Moment hierarchy for the spin-1/2 XY model in a field on the maple-leaf lattice, J = (1, 1, 1), h = 1.5

Spins 1/2 with Pauli matrices X, Y, Z sit on the infinite maple-leaf lattice (3⁴.6). Its 2D cell has six sites (A1 to A6), and A4(0,−1) is A4 shifted by (0,−1) cells. Each cell's 15 bonds form three symmetry classes:
class 1, J₁ = 1: A1–A2, A1–A5, A2–A5, A3–A4, A3–A6, A4–A6 (making triangles)
class 2, J₂ = 1: A1–A4(0,−1), A2–A6, A3–A5(−1,0) (making dimers)
class 3, J₃ = 1: A1–A3(1,0), A1–A6(0,−1), A2–A3, A2–A4(0,−1), A4–A5(−1,0), A5–A6 (making hexagons)
H = Σ J (XᵢXⱼ + YᵢYⱼ) − h Σ Zᵢ counts each bond once, with h = 1.5. Bound the ground-state energy per site, e.

Bounds and proved ranges are rounded outwards (lower ends down, upper ends up), and a tiny safety margin can shift even round values. Gaps and percentages come from the printed numbers.

Let t₁, t₂, t₃ be the means of ⟨XX + YY⟩ over each class and m that of ⟨Z⟩ over the sites. Then e = t₁ + 0.5 t₂ + t₃ − 1.5 m. Averaged over spin rotations about z, a bond has ⟨XX⟩ = ⟨YY⟩ = t/2. Squares give a first bound. Products are symmetrized, so that anticommuting strings cancel, and a string outside H is bounded by ±1.
Call A1 site 0 and A2, A5, A4(0,−1), A3(1,0), A6(0,−1) sites 1 to 5, with T₁ = X₀X₁+X₀X₂+Y₀Y₁+Y₀Y₂, T₂ = X₀X₃+Y₀Y₃, T₃ = X₀X₄+X₀X₅+Y₀Y₄+Y₀Y₅ and T₄ = Z₀. For V = −2.07 − 0.29 T₁ − 0.29 T₂ − 0.31 T₃ + T₄,
  0 ≤ V² = 4.2849 + 1.2006 T₁ + 1.2006 T₂ + 1.2834 T₃ − 4.14 T₄ + 0.0841 T₁² + 0.1682 T₁T₂ + 0.1798 T₁T₃ − 0.58 T₁T₄ + 0.0841 T₂² + 0.1798 T₂T₃ − 0.58 T₂T₄ + 0.0961 T₃² − 0.62 T₃T₄ + T₄².
On average T₁ = 2t₁, T₂ = t₂, T₃ = 2t₃, T₄ = m, T₁² ≤ 8 + 2t₁, T₁T₂ ≤ 2 + t₃, T₁T₃ ≤ 6 + t₂, T₁T₄ = 0, T₂² ≤ 4, T₂T₃ ≤ 2 + t₁, T₂T₄ = 0, T₃² ≤ 12, T₃T₄ = 0 and T₄² = 1, so 2.7492 t₁ + 1.3804 t₂ + 2.735 t₃ − 4.14 m ≥ −9.2221.
Multiplying by 25/69 gives e ≥ −3.34135 + R, with the remainder R = 0.00392 t₁ − 0.00015 t₂ + 0.00906 t₃ (rounded away from zero). Since t₁ ≥ −2, t₂ ≤ 2 and t₃ ≥ −2, R ≥ −0.02626. So e ≥ −3.3677.

Any state bounds e from above. These repeat a unit along the given cell vectors, perhaps with commuting or disjoint gates on top, so that interval arithmetic can evaluate them on the infinite lattice.
optimized unit | repeated by | e ≤
18 unentangled spins | (1,2) (1,−1) | −1.7778
18 spins with 45 commuting gates exp(−iθSᶻSᶻ), one a bond, in local axes | (1,2) (1,−1) | −1.8417
one 16-site and one 2-site cluster | (1,2) (1,−1) | −1.8256
one 16-site and one 2-site cluster joined by three 4-site gates | (1,2) (1,−1) | −1.8499

The matrix ⟨P†Q⟩ over any list of operators is positive semidefinite in every state. A ground state averaged over symmetries keeps its energy, so entries can be equated under translations and 6 point operations, and many vanish or coincide by spin symmetries and time reversal. Optimizing over the remaining entries, or moments, is a semidefinite program, whose dual certificate is verified in interval arithmetic. The list is centred on A1, with 1 included, and reach is the sum of an operator's sites' distances from the centre, in bonds. For example, with A1, A2, A4(0,−1), A3(1,0) as sites 0 to 3, the matrix's real part includes
P \ Q | X₀ | X₁ | X₂ | iZ₀Y₂ | iZ₀Y₃
X₀ | 1 | (1/2)t₁ | (1/2)t₂ | (1/2)t₂ | (1/2)t₃
X₁ | (1/2)t₁ | 1 | (1/2)t₃ | 0 | 0
X₂ | (1/2)t₂ | (1/2)t₃ | 1 | −⟨Z₀Z₂⟩ | 0
iZ₀Y₂ | (1/2)t₂ | 0 | −⟨Z₀Z₂⟩ | 1 | ⟨Y₂Y₃⟩
iZ₀Y₃ | (1/2)t₃ | 0 | 0 | ⟨Y₂Y₃⟩ | 1

rung | operators added (how many) | moments | e ≥ | relative gap to −1.8499 | uncertified t₁, t₂, t₃, m | seconds
1 | X, Y, Z to reach 1 (18); H's own bond strings to reach 1 (10) | 33 | −2.3507 | 27% | −0.70, −0.18, −1.11, 0.30 | <0.1
2 | X, Y, Z to reach 2 (45); H's own bond strings to reach 2 (18) | 135 | −2.3348 | 26% | −0.66, −0.06, −1.18, 0.31 | <0.1
3 | other Pauli strings on bonds to reach 2 (63) | 358 | −2.0545 | 11% | −0.49, 0.03, −1.02, 0.37 | 0.1
4 | products of spins two steps apart to reach 2 (135) | 1087 | −1.9857 | 7.3% | −0.47, 0.01, −0.98, 0.36 | 1
5 | three-spin products to reach 2 (270) | 1242 | −1.9627 | 6.1% | −0.45, 0.03, −0.94, 0.39 | 2
6 | X, Y, Z to reach 3 (90); H's own bond strings to reach 4 (54); other Pauli strings on bonds to reach 4 (189) | 6692 | −1.9439 | 5.1% | −0.43, 0.03, −0.91, 0.41 | 66
Three-spin products live on connected triples.

Starting from rung 5's −1.9627, each group of operators is either dropped or extended by one shell, and the extensions' gains were used to choose rung 6:
operators | e ≥ if dropped | next reach (how many) | moments | e ≥ if extended
X, Y, Z | −1.9631 | 3 (90) | 3055 | −1.9559
H's own bond strings | −1.9627 | 3 (42) | 1901 | −1.9572
other Pauli strings on bonds | −1.9667 | 3 (147) | 3100 | −1.9521
products of spins two steps apart | −1.9796 | not run | – | –
three-spin products | −1.9857 | not run | – | –
Dropping three-spin products costs most, 0.023 or 20% of that rung's gap. Of the extensions that were run, that of other Pauli strings on bonds gains most, 0.0106 or 9.4% of that rung's gap. Adding other Pauli strings on bonds gained 0.2803 at first, but only 0.004 of that is lost by dropping them now.

Rung 6 raises the −3.3677 worked out above to −1.9439, with a separate certificate that isn't printed. So −1.9439 ≤ e ≤ −1.8499, which is 0.0721 to 0.1661 below the unentangled state's −1.7778. Diagonalizing 12 sites with periods (1,2) (1,0) gives an uncertified −1.8472, which the upper bound rules out for the infinite lattice. Minimizing and maximizing a mean under rung 5 and e ≤ −1.8499 bounds it too.
symmetry-averaged mean | rung 6, uncertified | best trial state | proved range
t₁ | −0.434 | −0.401 | −0.603 to −0.120
t₂ | 0.028 | 0.035 | −0.516 to 0.457
t₃ | −0.914 | −0.760 | not run
m | 0.406 | 0.471 | 0.128 to 0.672
XX on A1–A6 (2 steps) | 0.285 | not run | −0.038 to 0.494
XX on A1–A2(1,0) (2 steps) | 0.379 | not run | 0.021 to 0.563
XX on A1–A4(1,−1) (3 steps) | −0.326 | not run | −0.657 to 0.249
XX on A1–A4 (3 steps) | −0.295 | not run | not run
XX on A1–A3(1,1) (4 steps) | 0.268 | not run | not run

At other values of h, rung 5 and a state with commuting gates, its repeating unit and angles chosen afresh for each row, give these bounds, beside the rung's uncertified means:
h | e ≥ | e ≤ | relative gap | t₁ | t₂ | t₃ | m | XX on A1–A6
0 | −1.6998 | −1.4977 | 13% | −0.54 | 0.04 | −1.18 | 0.00 | 0.32
0.5 | −1.7225 | −1.5345 | 12% | −0.54 | 0.03 | −1.15 | 0.10 | 0.32
1 | −1.8063 | −1.6472 | 9.7% | −0.51 | 0.03 | −1.08 | 0.24 | 0.32
2 | −2.2005 | −2.1267 | 3.5% | −0.36 | 0.03 | −0.74 | 0.56 | 0.26
2.5 | −2.5375 | −2.4999 | 1.5% | −0.20 | 0.004 | −0.35 | 0.80 | 0.16
3.5 | −3.5001 | −3.4999 | 0.0057% | 0.00 | 0.00 | 0.00 | 1.00 | 0.00